A moment hierarchy for spins 1 on an 11-site fragment of the face-centred cubic lattice

All 11 sites have spin s = 1. H = Σ J Sᵢ·Sⱼ over 20 bonds:
J = 1 on the path 7–8–…–11, 1–2, 1–7, 1–8, 2–3, 2–7, 2–8, 3–8, 3–9, 4–5, 4–9, 4–10, 5–6, 5–10, 5–11, 6–10, 6–11
It has 177,147 states and 8 site symmetries. Enclose its ground-state energy E₀.

Bounds are rounded outwards (lower ones down, upper ones up). Gaps and percentages come from the printed bounds.

Luttinger–Tisza. As a matrix, J + diag(μ) ⪰ 0 for μ = 1 on {1,6,7,11} and 2 on {2,3,4,5,8,9,10}. Then H + ½Σ μSᵢ² is a sum of squares, and E₀ ≥ −½Σ μ s(s+1) = −½(4×1×2 + 7×2×2) ≥ −18.000. With s² instead, unentangled states have ⟨H⟩ ≥ −9.000.

Or split H into solvable pieces and their symmetry images, and add up the minima. S(A) sums the spins on the sites A:
  0.5 S(1,2,7,8)² ≥ 0; likewise S(5,6,10,11)²
  0.5 S(3,8,9)² ≥ 0; likewise S(4,9,10)²
  S₂·S₃ ≥ −1×(1 + 1) = −2; likewise S₄·S₅
Subtract the squares' s(s+1) terms, 7×2 = 14. So E₀ ≥ −2×2 − 14 = −18.

From above, couple spins of sizes a and b to c (a ⊗ b → c), step by step. In a coupled state Sᵢ acts as gᵢS(A) (projection theorem), with g = 1 at first. Joining A to B adds the energy K times the product S(A)·S(B), where K = Σ J gᵢgⱼ over the bonds between them:
  Align S(1,3,7) to 3: g = 1/3, inner bonds 1×1 = 1.
  Align S(2,8) to 2: g = 1/2, inner bonds 1×1 = 1.
  Align S(4,10) to 2: g = 1/2, inner bonds 1×1 = 1.
  Align S(5,9) to 2: g = 1/2.
  S₆ with S₁₁, 1 ⊗ 1 → 0: product (0 − 2 − 2)/2 = −2, K = 1, energy −2.
  S(4,10) with S(5,9), 2 ⊗ 2 → 0: product (0 − 6 − 6)/2 = −6, K = 4×1×(1/2)×(1/2) = 1, energy −6.
  S(1,3,7) with S(2,8), 3 ⊗ 2 → 1: product (2 − 12 − 6)/2 = −8, K = 6×1×(1/3)×(1/2) = 1, energy −8.
So E₀ ≤ 3×1 − 2 − 6 − 8 = −13, with S = 1 carried by S(1,2,3,7,8).

Matrix-product states of spin 0 keeping 10 and 19 multiplets (0.5 s) certify E₀ ≤ −13.595 and −13.595. From below, minimize ⟨H⟩ over moments that obey ⟨O†O⟩ ≥ 0 for O in a growing span of operators, and two commutator conditions that any ground state meets. Quadratics are Sᵢ·Sⱼ, Sᵢ×Sⱼ and the symmetric traceless tensors SᵢᵃSⱼᵇ (also with i = j). Gaps are relative to the best trial energy, −13.595:
  the identity and the 11 spins, which is Luttinger–Tisza with the best μ (21 moments, <0.1 s): E₀ ≥ −18.000, gap 32%
  + quadratics on the 20 bonds (225 moments, <0.1 s): E₀ ≥ −14.420, gap 6.1%
  + quadratics on 34 pairs within distance 2 (370 moments, 0.1 s): E₀ ≥ −14.254, gap 4.8%
  + quadratics on all 55 pairs (442 moments, 0.3 s): E₀ ≥ −14.208, gap 4.5%
  + ⟨[H, Sᵢ·Sⱼ×Sₖ]⟩ = 0 (442 moments, 0.2 s): E₀ ≥ −14.148, gap 4.1%
  + ⟨[O†, [H, O]]⟩ ≥ 0 (442 moments, 1 s): E₀ ≥ −14.122, gap 3.9%
  + Sᵢ(Sⱼ·Sₖ) and Sᵢ·Sⱼ×Sₖ on connected sites (1954 moments, 4 s): E₀ ≥ −13.790, gap 1.4%
So −1.2537 ≤ E₀/11 ≤ −1.2359. Entanglement gains at least −9 + 13.595 = 4.595, and the enclosure's width, 0.195, is 4.2% of that.

The quadratics gain 3.792 in reaching −14.208. That bound falls to −14.509 (8% of the gain lost) without Sᵢ·Sⱼ, falls to −16.291 (55% of the gain lost) without Sᵢ×Sⱼ and falls to −14.232 (under 1% of the gain lost) without the tensors.

Uncertified mean ⟨Sᵢ·Sⱼ⟩ in the last relaxation (trial state in brackets), for 30 of the 55 pairs:
  distance 1: −0.767 (−0.555) on 4 pairs like 1–2, −0.502 (−1.000) on 2 pairs like 1–7, −0.841 (−0.609) on 4 pairs like 1–8, −1.433 (−1.522) on 2 pairs like 2–3, 0.341 (0.110) on 2 pairs like 2–8, −0.526 (−0.446) on 2 pairs like 3–8, −0.904 (−0.683) on 2 pairs like 3–9
  distance 2: 0.510 (0.416) on 4 pairs like 1–3
  distance 3: −0.168 (−0.305) on 4 pairs like 1–4
  distance 4: 0.104 (0.183) on 4 pairs like 1–5
The pieces' gap of 32% arises as the trial state's unrounded correlations give 0.5 S(1,2,7,8)² ≈ 0.78 against 0, 0.5 S(3,8,9)² ≈ 0.94 against 0 and S₂·S₃ ≈ −1.52 against −2.

With ⟨H⟩ at most the trial energy, quadratics and commutators certify that in any ground state ⟨Sᵢ·Sⱼ⟩, averaged over the 2 pairs like 2–8, is in [−0.835, 0.98], which leaves its sign open. Likewise S(S+1) ≤ 7.2, so the total spin is at most 2.